Adding strictly correlated dipoles to 6 sites of a triangular lattice

A finite lattice model has any number of dipoles, at most one per site. Along two unit vectors at 60°, the sites are A (1,0), B (0,1), C (3,0), D (4,0), E (3,1), F (4,1):

   A   C D
  B     E F

The dipolar pair energy 216/r³ is rounded to w = 216, 42, 27, 12, 8, 5, 3 at squared distances r² = 1, 3, 4, 7, 9, 13, 16. For 0 ≤ x ≤ 0.6 the mean occupations are ρ = A 0.1 + x, B x, C 0.6, D 0.8, E 0.5, F 0.4 + x. A plan is a mixture of configurations (lists of occupied sites) with these means, and V(x) is the least mean repulsion of any plan.

The pair energies are
    B  C   D   E   F
A 216 27   8  12   5
B     12   5   8   3
C        216 216  42
D            216 216
E                216

Lower bounds. For a potential u on the sites, let c be the least of repulsion minus summed u over the 64 configurations. Averaging over a plan gives V(x) ≥ c + Σ u_i ρ_i(x), a line of slope u_A + u_B + u_F. Each u below is optimal at the stated x, and a configuration that attains c is in brackets.
1. At x = 0, u = (20, 13, 432, 432, 432, 258) has c = 236 − 884 = −648 (ADE) and Σuρ = 926 + 291x, so V ≥ 278 + 291x.
2. At x = 0.6, u = (252, 232, 293, 449, 452, 440) has c = 905 − 1825 = −920 (ABDEF) and Σuρ = 962.2 + 924x, so V ≥ 42.2 + 924x.
3. Lines 1 and 2 cross at x ≈ 0.37, where u = (43, 23, 285, 441, 444, 437) has c = 514 − 1206 = −692 (ACDF) and Σuρ = 924.9 + 503x, so V ≥ 232.9 + 503x.
4. Lines 1 and 3 cross at x ≈ 0.21, where u = (27, 20, 272, 437, 437, 430) has c = 236 − 901 = −665 (ADE) and Σuρ = 906 + 477x, so V ≥ 241 + 477x.
5. Lines 2 and 3 cross at x ≈ 0.45, where u = (244, 224, 285, 441, 444, 437) has c = 453 − 1346 = −893 (ABDF) and Σuρ = 945 + 905x, so V ≥ 52 + 905x.
6. Lines 1 and 4 cross at x ≈ 0.20, where u = (22, 15, 434, 432, 432, 258) has c = 236 − 886 = −650 (ADE) and Σuρ = 927.4 + 295x, so V ≥ 277.4 + 295x.
7. Lines 3 and 4 cross at x ≈ 0.31, where u = (40, 20, 285, 444, 444, 437) has c = 514 − 1206 = −692 (ACDF) and Σuρ = 927 + 497x, so V ≥ 235 + 497x.
8. Lines 2 and 5 cross at x ≈ 0.52, where u = (249, 229, 290, 446, 449, 437) has c = 465 − 1373 = −908 (ABDE) and Σuρ = 955 + 915x, so V ≥ 47 + 915x.

Upper bounds. At both ends, and wherever the highest line changes, a plan attains it:
x = 0: 0.3 DE + 0.2 CDF + 0.2 CF + 0.1 ADE + 0.1 CD + 0.1 CDE costs 0.3·216 + 0.2·474 + 0.2·42 + 0.1·236 + 0.1·216 + 0.1·648 = 278.
Lines 1 and 6, x = 0.6/4 = 0.15: 0.35 CDF + 0.25 ADE + 0.15 BDE + 0.15 CF + 0.05 CDE + 0.05 CEF costs 0.35·474 + 0.25·236 + 0.15·229 + 0.15·42 + 0.05·648 + 0.05·474 = 321.65.
Lines 6 and 4, x = 36.4/182 = 0.2: 0.4 CDF + 0.3 ADE + 0.1 BCF + 0.1 BDE + 0.1 CEF costs 0.4·474 + 0.3·236 + 0.1·57 + 0.1·229 + 0.1·474 = 336.4.
Lines 4 and 7, x = 6/20 = 0.3: 0.3 ADE + 0.3 BCDF + 0.2 CEF + 0.1 ADF + 0.1 CDF costs 0.3·236 + 0.3·494 + 0.2·474 + 0.1·229 + 0.1·474 = 384.1.
Lines 7 and 3, x = 2.1/6 = 0.35: 0.35 BCDF + 0.25 ADE + 0.2 CEF + 0.1 ADF + 0.05 ACDF + 0.05 ADEF costs 0.35·494 + 0.25·236 + 0.2·474 + 0.1·229 + 0.05·514 + 0.05·673 = 408.95.
Lines 3 and 5, x = 180.9/402 = 0.45: 0.25 BCDF + 0.2 BCEF + 0.15 ACDF + 0.15 ADE + 0.15 ADEF + 0.1 ADF costs 0.25·494 + 0.2·497 + 0.15·514 + 0.15·236 + 0.15·673 + 0.1·229 = 459.25.
Lines 5 and 8, x = 5/10 = 0.5: 0.2 ACDF + 0.2 ADEF + 0.2 BCDF + 0.2 BCEF + 0.1 ABDF + 0.1 ADE costs 0.2·514 + 0.2·673 + 0.2·494 + 0.2·497 + 0.1·453 + 0.1·236 = 504.5.
Lines 8 and 2, x = 4.8/9 = 8/15: 7/30 ACDF + 7/30 ADEF + 0.2 BCEF + 1/6 BCDF + 0.1 ABDF + 1/15 ABDE costs (7/30)·514 + (7/30)·673 + 0.2·497 + (1/6)·494 + 0.1·453 + (1/15)·465 = 535.
x = 0.6: 0.3 ACDF + 0.2 ABDEF + 0.2 BCEF + 0.1 ABDF + 0.1 ADEF + 0.1 BCDF costs 0.3·514 + 0.2·905 + 0.2·497 + 0.1·453 + 0.1·673 + 0.1·494 = 596.6.
Mixing neighbouring plans attains it in between, so V is exact throughout. Its greatest sag below its end-to-end chord is 57.7, and relative to that the largest gap was 59% with 2 lines, 4.5% with 3, 2.1% with 4, 0.40% with 5 or 6 and 0.27% with 7.

At a kink two potentials are optimal, so their difference stops a combination of counts n from fluctuating:
x | slope | in every optimal plan
0.15 | 291 → 295 | n(ABC) = 1
0.2 | 295 → 477 | 172n(F) + 5n(ABDE) − 162n(C) = 15, and also n(ABCDEF) = 3
0.3 | 477 → 497 | 13n(AC) + 7n(DEF) = 27
0.35 | 497 → 503 | n(AB) − n(D) = 0
0.45 | 503 → 905 | n(AB) = 1
0.5 | 905 → 915 | n(ABCDE) = 3
8/15 | 915 → 924 | n(ABCDEF) = 4
For any bias b between 503 and 905, V(x) − bx is least at x = 0.45. Of the slope's overall rise of 633, the kinks where the total number is sharp carry 182 at x = 0.2 (three dipoles) and 9 at x = 8/15 (four dipoles).